A moment bootstrap for the Hubbard model on the two-leg ladder at n = 1

Spin-½ electrons move on an infinite one-dimensional lattice with sites A and B in each cell. Each cell's bonds, with the far end's cell offset in brackets, are of two types:
  α (legs): A–A(1), B–B(1), with t = 1
  β (rungs): A–B, with t = 2
Each site has three bonds.

  H = −Σ_bonds t T_ij + Σ_sites (U/2) q_i²,

with T_ij = Σ_σ (c†_iσ c_jσ + h.c.) and q_i = n_i − 1. Here U = 1. There is n = 1 electron per site, and e is the ground-state energy per site. Which families of operators raise the lower bound on e most?

Bounds on e are rounded outwards (lower ones down, upper ones up). Gaps and percentages come from the rounded bounds.

For any operators O_a, the matrix ⟨O_a† O_b⟩ is positive semidefinite. The expectation values (moments) of a ground state averaged over the symmetries of H, particle–hole included, obey this. So the least energy of all symmetric moments that do, and that have the given density, is a lower bound, which a sum of squares certifies. Sites are named by position, so B1 is site B of cell 1. The equation of motion
  [c↑(A1), H] = −[c↑(A0) + c↑(A2)] + (n↓(A1) − ½) c↑(A1) − 2 c↑(B1)
suggests which O to try.

Positive density matrices on single bonds, kept throughout, give e ≥ −3.75781. At that optimum the amplitudes g = ⟨c†_i↑ c_j↑⟩ around a site have Σg² = 3 × 0.499² ≈ 0.747, above Pauli's limit ⟨n↑⟩(1 − ⟨n↑⟩) = 0.500 × 0.500 ≈ 0.250. Operators are taken from windows: those of radius 0 to 4, counted in bonds, around the sites A0 A1 hold 2, 6, 10, 14 and 18 sites. Taking as O every c_i and c†_i in the largest window gives −1.91499. That optimum has Σg² = 2 × 0.157² + 0.338² ≈ 0.164. The site is empty, spin up, spin down or doubly occupied with probabilities 0.0657, 0.4343, 0.4343 and 0.0657, for which Cauchy–Schwarz allows 0.4343(√0.0657 + √0.0657)² ≈ 0.114, so no state has these moments. Adding b_iσ = (2n_i,−σ − 1)c_iσ gives −1.79997. With windows of radius 0, 1, 2, 3 and 4 this bound is −3.75781, −1.84027, −1.81243, −1.80325 and −1.79997.

Upper bounds come from trial states. Uncorrelated sites, filled at random so as to minimize just the on-site terms, have energy 0. A Hartree–Fock state in a doubled cell (local spins up to 0.10, hardly any net spin) gives e ≤ −1.75240. Matrix-product states of bond dimension 16, 40 and 100 give e ≤ −1.76912, −1.76991 and −1.77027. A gap is the distance from a lower bound to −1.77027, relative to the energy 1.77027 gained over the uncorrelated sites.

Each round now tries every remaining family and keeps the best. One-site operators fill the window of radius 3, and the others that of radius 2, which has 12 bonds. Here a pair i, j is a bond; a triple i, j, k is any three connected sites; l is two bonds from i; S is the spin. Adjoints and all spin components are included. The 4-site ρ is the density matrix of the sites A0 B0 A1 B1. A ground state also has ⟨[H, O]⟩ = 0, which is tried for number-conserving O of low degree whose equation needs no new moments. Trials above a size limit were skipped. Each entry is the rise of the rounded lower bound, in percent of the distance 0.02970 from −1.79997 to the upper bound, and 0 stands for anything under 0.05.
family | new moments at first | round 1 | round 2 | round 3 | round 4 | round 5
{n_i, n_i², S_i, c†_i c_j} | 107 | 0 | 0.3 | 11.1 | 0.1 | not tried
{c_i c_i, c_i c_j} | 42 | 0 | 0 | 7.3 | 0.2 | not tried
q_i c_j | 60 | 9.8 | 0.8 | 16.2 | kept | kept
S_i c_j | 80 | 38.1 | 3.0 | 11.4 | not tried | not tried
c†_i c_j c_j | 59 | 7.5 | 0.7 | 1.7 | 1.9 | kept
S_i S_j | 40 | 0 | 0 | 0 | 0 | not tried
S_i b_j | 80 | 2.1 | 3.8 | 4.7 | not tried | not tried
c†_i c_j c_k | 774 | 9.0 | 6.8 | kept | kept | kept
q_i q_j c_k | 314 | 0 | 0 | not tried | not tried | not tried
c†_i c_l | 84 | 0 | 0 | 0 | 0 | not tried
c_i c_l | 46 | 0 | 0 | 3.9 | 0 | not tried
S_i c_l | 130 | 58.8 | kept | kept | kept | kept
4-site ρ | 160 | 0 | 0 | 14.0 | 0.6 | not tried
⟨[H, O]⟩ = 0 | 0 | no equations | no equations | 3.9 | 0.3 | 0.3
Once c†_i c_j c_k is in, the gain from q_i c_j grows from 0.8% to 16.2%. Once c†_i c_j c_k is in, the gain from 4-site ρ grows from 0% to 14.0%. Most of what S_i c_j offered in round 1 is also supplied by S_i c_l. Most of what 4-site ρ offered in round 3 is also supplied by q_i c_j.

In the ladder each row adds to those above it. The last columns are some uncertified means at one optimum. Sums and limits use their unrounded values.
added | moments | largest matrix | seconds for this solve alone | lower bound | gap | q_i² | T_ij on α | T_ij on β | S_i·S_j on α | S_i·S_j on β | Σg² | its Cauchy–Schwarz limit
bonds only | 13 | 4 | <0.1 | −3.75781 | 112% | 0.469 | 1.996 | 1.996 | −0.398 | −0.398 | 0.747 | 0.249
c_i | 21 | 18 | <0.1 | −1.91499 | 8.2% | 0.131 | 0.630 | 1.351 | −0.406 | −0.651 | 0.164 | 0.114
b_i | 37 | 36 | <0.1 | −1.79997 | 1.7% | 0.359 | 0.262 | 1.718 | −0.151 | −0.446 | 0.193 | 0.230
S_i c_l | 167 | 64 | <0.1 | −1.78252 | 0.69% | 0.402 | 0.232 | 1.752 | −0.136 | −0.408 | 0.199 | 0.240
c†_i c_j c_k | 1144 | 184 | 4 | −1.78049 | 0.58% | 0.407 | 0.237 | 1.747 | −0.046 | −0.334 | 0.198 | 0.241
q_i c_j | 1361 | 208 | 6 | −1.77568 | 0.31% | 0.414 | 0.225 | 1.757 | −0.028 | −0.358 | 0.199 | 0.243
c†_i c_j c_j | 1594 | 232 | 9 | −1.77512 | 0.27% | 0.415 | 0.213 | 1.770 | −0.030 | −0.363 | 0.201 | 0.243
⟨[H, O]⟩ = 0 | 1594 | 232 | 9 | −1.77504 | 0.27% | 0.418 | 0.209 | 1.775 | −0.029 | −0.362 | 0.202 | 0.243
A spin with three neighbours has Σ_j S_i·S_j ≥ −1.25. In the row 'c_i', a site holds a spin with probability 0.869, which allows −1.086, yet the sum is −1.463. The later rows respect this to 0.01.

From the bound −1.77504 after round 5, leaving out c_i costs 0.01599; c†_i c_j c_k costs 0.00685; q_i c_j costs 0.00330; S_i c_l costs 0.00246; b_i costs 0.00185; c†_i c_j c_j costs 0.00054; ⟨[H, O]⟩ = 0 costs 0.00008.

The gap 0.00477 of the best bound splits among the terms of H by the difference of their uncertified means:
term | coefficient per site | mean in the bound | in the best trial state | part of the gap
q_i² | 0.5 | 0.41772 | 0.42128 | 0.00178
T_ij on α bonds | −1 | 0.20924 | 0.04401 | 0.16523
T_ij on β bonds | −1 | 1.77466 | 1.93691 | −0.16225
These approximate parts add up to 0.00476.

Result: −1.77504 ≤ e ≤ −1.77027, a gap of 0.27%. The best mean-field energy found, −1.75240, is too high by 0.01787 to 0.02264.